Is there a gap in a qubit chain with the moves 001 ↔ 110 and 010 ↔ 100?

Each site of an infinite chain has the states |0⟩, |1⟩, and H = Σhᵢ, where hᵢ acts on 3 consecutive sites as P₁ + P₂ + P₃, with orthogonal projectors on
P₁: |001⟩ + 3|110⟩
P₂: 3|010⟩ − 2|100⟩
P₃: the span of |011⟩, |111⟩
Bound Δ, the infimum of the positive spectrum over all finite defects and domain walls between zero-energy states.

All bounds are rounded outwards (lower ones down, upper ones up). The percentage width comes from the printed bounds, as does the percentage after “at least”, which is rounded down.

Up to period 3, the repeating pattern on which no term acts is 0.

Upper bounds. H maps a finite defect in such patterns only to other shapes and positions of it, and any positive level among these is at least Δ (z is the Bloch phase per step, tried at ±1). A search of hundreds of defects for low levels gave this example:
- …000 11000001 000… reaches more than 1000 shapes. Keeping 3, 10, 40, 200, 1000 of them, always adding the narrowest neighbour (widths up to 8, 8, 8, 9, 11), and minimizing ⟨H²⟩/⟨H⟩, which ignores zero modes, gives Δ ≤ 2.06, 0.1366, 0.13066, 0.13027, 0.13016, the last at z = 1.

On 4 sites, h₁+h₂ splits the strings on which it acts into connected classes:
0001 0110: [[1,3], [3,19]]/10, characteristic polynomial 10x² − 20x + 1, eigenvalues (10 − 3√10)/10, (10 + 3√10)/10
0010 0100 1000 1010 1100: [[103,−60,0,0,39], [−60,130,−60,0,0], [0,−60,40,0,0], [0,0,0,90,−60], [39,0,0,−60,157]]/130, eigenvalues 0, 0.353, 0.624, 1.38, 1.65
0011 1101: [[11,3], [3,9]]/10, characteristic polynomial 10x² − 20x + 9, eigenvalues (10 − √10)/10, (10 + √10)/10
0101 1001 1110: [[90,−60,0], [−60,53,39], [0,39,247]]/130, characteristic polynomial (x − 1)(130x² − 260x + 9), eigenvalues 0.0352, 1, 1.96
0111 (and 1 more with this spectrum): 2
1011: 1

On 5 sites, h₁+h₂+h₃ has these classes:
the 13 strings connected to 00001: eigenvalues 0.00252, 0.0523, 0.279, 0.425, …
00011 01101: [[11,3], [3,19]]/10, eigenvalues 1, 2
00101 01001 01110 10001 10101 10110 11001 11110: [[103,−60,0,0,0,0,39,0], [−60,143,39,−60,0,0,0,0], [0,39,377,0,0,0,0,0], [0,−60,0,53,0,39,0,0], [0,0,0,0,90,0,−60,0], [0,0,0,39,0,247,0,0], [39,0,0,0,−60,0,170,39], [0,0,0,0,0,0,39,377]]/130, eigenvalues 0.0493, 0.374, 0.635, 1.40, …
00111 11011: [[21,3], [3,19]]/10, characteristic polynomial 10x² − 40x + 39, eigenvalues (20 − √10)/10, (20 + √10)/10
01011 10011 11101: [[220,−60,0], [−60,183,39], [0,39,247]]/130, characteristic polynomial (x − 1)(65x² − 260x + 258), eigenvalues 1, (130 − √130)/65, (130 + √130)/65
01111 (and 1 more with this spectrum): 3
10111: 2

A short certificate, checked exactly, is M = 0.15{h₁,h₂} + 0.45{h₂,h₃} + 0.4{h₃,h₄} + 0.4{h₁,h₃} + 0.6{h₂,h₄} + {h₁,h₄} + ΣᵢΣ_P aᵢ(P) Pᵢ ≥ 0, where h = ΣP:
projector | a₁, a₂, a₃, a₄ | 1 − Σa
P₁ | 0.13, 0.44, −0.05, 0.43 | 0.05
P₂ | 0.05, 0.27, 0.42, 0.21 | 0.05
P₃ | 0.3, 0.3, 0.35, 0 | 0.05
The anticommutators have total weight 1 at each distance up to 3, as in H², and farther terms commute and have products ≥ 0. So the translates of M add up to at most H² − 0.05H, and Δ ≥ 0.05.

Lower bounds. Let εₘ be the least nonzero level of m consecutive terms with open ends. Terms more than 2 apart commute, so their products are ≥ 0, and ‖h‖ ≤ 1. Squaring the block and adding its translates, as Knabe did, then gives Δ ≥ (mεₘ − 2²)/(m − 2), which no length below makes positive. More flexibly, a semidefinite program makes Σᵢⱼhᵢhⱼ/(m − |i − j|) − γΣhᵢ/m + Y⊗1 − 1⊗Y ≥ 0 on the block, where Y acts on the excited states of m − 1 terms, within each class of strings that they connect. Over all translates Y cancels and only distant products are missing, so H² ≥ γH and Δ ≥ γ.
m | largest matrix | εₘ ≥ | in the class of | unknowns in Y | γ | seconds
3 | 13 | 0.00251 | 00001 | 25 | fails (≈ −0.045) | 0.03
4 | 45 | 0.00337 | 000001 | 142 | 0.1285 | 0.1
5 | 109 | 0.00369 | 0000001 | 1086 | 0.12943 | 0.9
6 | 237 | 0.00380 | 00000001 | 6046 | 0.12978 | 42

What mattered at m = 5. Each version of that inequality is limited by a worst block state (uncertified), whose products at distance 0, 1, … add up to about the best γ, in units of its energy. With Y = 0 it has 31, 38, 24, 7, <1% of its energy on successive terms, whereas Y forces equal shares.
version | % of its energy in the leading parts of h | products by distance | γ
Y = 0 | P₃: 47, P₁: 41, P₂: 12 | 1.000, −1.058, −0.211, 0.001, 0.0002 | none
no products beyond distance 2 | P₂: 59, P₁: 21, P₃: 20 | 1.000, −0.738, −0.137 | 0.1251
full | P₂: 59, P₁: 22, P₃: 19 | 1.000, −0.737, −0.137, 0.003, 0.0004 | 0.12943

So 0.12978 ≤ Δ ≤ 0.13016, a width of 0.29% of the upper bound. The level ε₆ ≤ 0.00381, with 27, 39, 23, 8, 3, <1% of its energy on successive terms, lies at least 97% below Δ: the ends put it inside the bulk gap.